Certified correlations of the spin-(½, 5/2, ½) Heisenberg diamond chain

Each cell n ∈ ℤ has spins aₙ, bₙ and cₙ of lengths ½, 5/2 and ½ (ħ = 1), and

H = Σₙ [aₙ·bₙ + aₙ·cₙ + bₙ·aₙ₊₁ + cₙ·aₙ₊₁ − 0.25 bₙ·cₙ].

Bound the mean of O = aₙ·aₙ₊₁, averaged over n, in every ground state, and then other correlations.

Bounds, including those on probabilities, are rounded outwards (lower ones down, upper ones up). Widths and probabilities come from the printed bounds.

The spectrum of O runs from −0.75 to 0.25. A matrix-product state of bond dimension χ = 16 has energy at most U = −3.7943 per cell. A ground state of H is a trial state for H + tΣₙO, so if that operator's energy is at least L(t), then t⟨O⟩ ≥ L(t) − U.

For t = 0.5, that operator is the sum of the translates of

K = 0.1 a₁·b₁ + 0.9 a₂·b₂ + 0.1 a₁·c₁ + 0.9 a₂·c₂ + b₁·a₂ + c₁·a₂ − 0.125 b₁·c₁ − 0.125 b₂·c₂ + 0.5 a₁·a₂.

The lowest sectors of K begin at −3.217 for total spin 4, −3.7024 for 5 and −3.605 for 6. So ⟨O⟩ ≥ (−3.703 + 3.7943)/0.5 ≥ 0.182.

Averaged over translations, any state's density matrix on the consecutive sites a₁, b₁, c₁, a₂, b₂, c₂, a₃, b₃ (written a₁…b₃) has equal marginals on its first and last five spins. Minimizing the energy over all such matrices, at round values of t picked with hindsight from the optimization below, gives:

t | L(t) | ⟨O⟩
−1 | −4.025 | ≤ 0.231
−0.5 | −3.910 | ≤ 0.232
−0.2 | −3.8418 | ≤ 0.238
0.2 | −3.7528 | ≥ 0.207
0.5 | −3.688 | ≥ 0.212
1 | −3.582 | ≥ 0.212

With t optimized for each side (in places only coarsely), and shown rounded, the interval closes as follows. Each row rests on separate certificates, which are not printed. At infinite t, H drops out, which leaves a bound on O alone, such as an end of its spectrum. Widths are fractions of the operator's spectral range.

best cluster tried of each length, by L(0) | L(0) | best t found (lower, upper) | ⟨O⟩ | width | time
a₁…a₂ | −4.313 | 4.0, −∞ | 0.120 to 0.25 | 13% | 0.08 s
a₁…c₂ | −3.813 | 0.708, −∞ | 0.199 to 0.25 | 5.1% | 0.5 s
b₁…b₃ | −3.8037 | 0.74, −2.5 | 0.199 to 0.240 | 4.1% | 2 s
a₁…b₃ | −3.7971 | 0.57, −0.69 | 0.213 to 0.231 | 1.8% | 28 s

Without any U, a₁…b₃ allows −0.501 to 0.25; with U = −3.312 (χ = 1), 0.037 to 0.25; with U = −3.75 (χ = 2), 0.181 to 0.247.

The same method bounds other means. The last two columns, from the density matrix that gives L(0) and from the trial state, are uncertified.

operator | spectral range | proved on a₁…b₃ | width | at L(0) | trial state
aₙ·bₙ | 3 | −1.488 to −1.413 | 2.5% | −1.451 | −1.451
aₙ·cₙ | 1 | −0.312 to −0.271 | 4.1% | −0.292 | −0.290
bₙ·cₙ | 3 | 1.239 to 1.25 | 0.37% | 1.249 | 1.250
cₙ·bₙ₊₁ | 3 | 1.204 to 1.242 | 1.3% | 1.232 | 1.222
aₙ·aₙ₊₁ | 1 | 0.213 to 0.231 | 1.8% | 0.223 | 0.218
bₙ·bₙ₊₁ | 15 | 6.089 to 6.165 | 0.51% | 6.131 | 6.110
cₙ·cₙ₊₁ | 1 | 0.2414 to 0.25 | 0.86% | 0.2476 | 0.2444
aₙ·bₙ₊₁ | 3 | −1.142 to −1.021 | 4.0% | −1.092 | −1.063
cₙ·aₙ₊₂ | 1 | −0.284 to −0.179 | 11% | −0.241 | −0.213

These averages over n have consequences. The spins aₙ and bₙ are entangled for at least some n, as −1.413 < −1.25, the limit for separable states. The spins aₙ and cₙ are entangled for at least some n, as −0.271 < −0.25, and form a singlet with mean probability 52.1 to 56.2%. The spins bₙ and cₙ add up to 2 with mean probability 0.0 to 0.4%.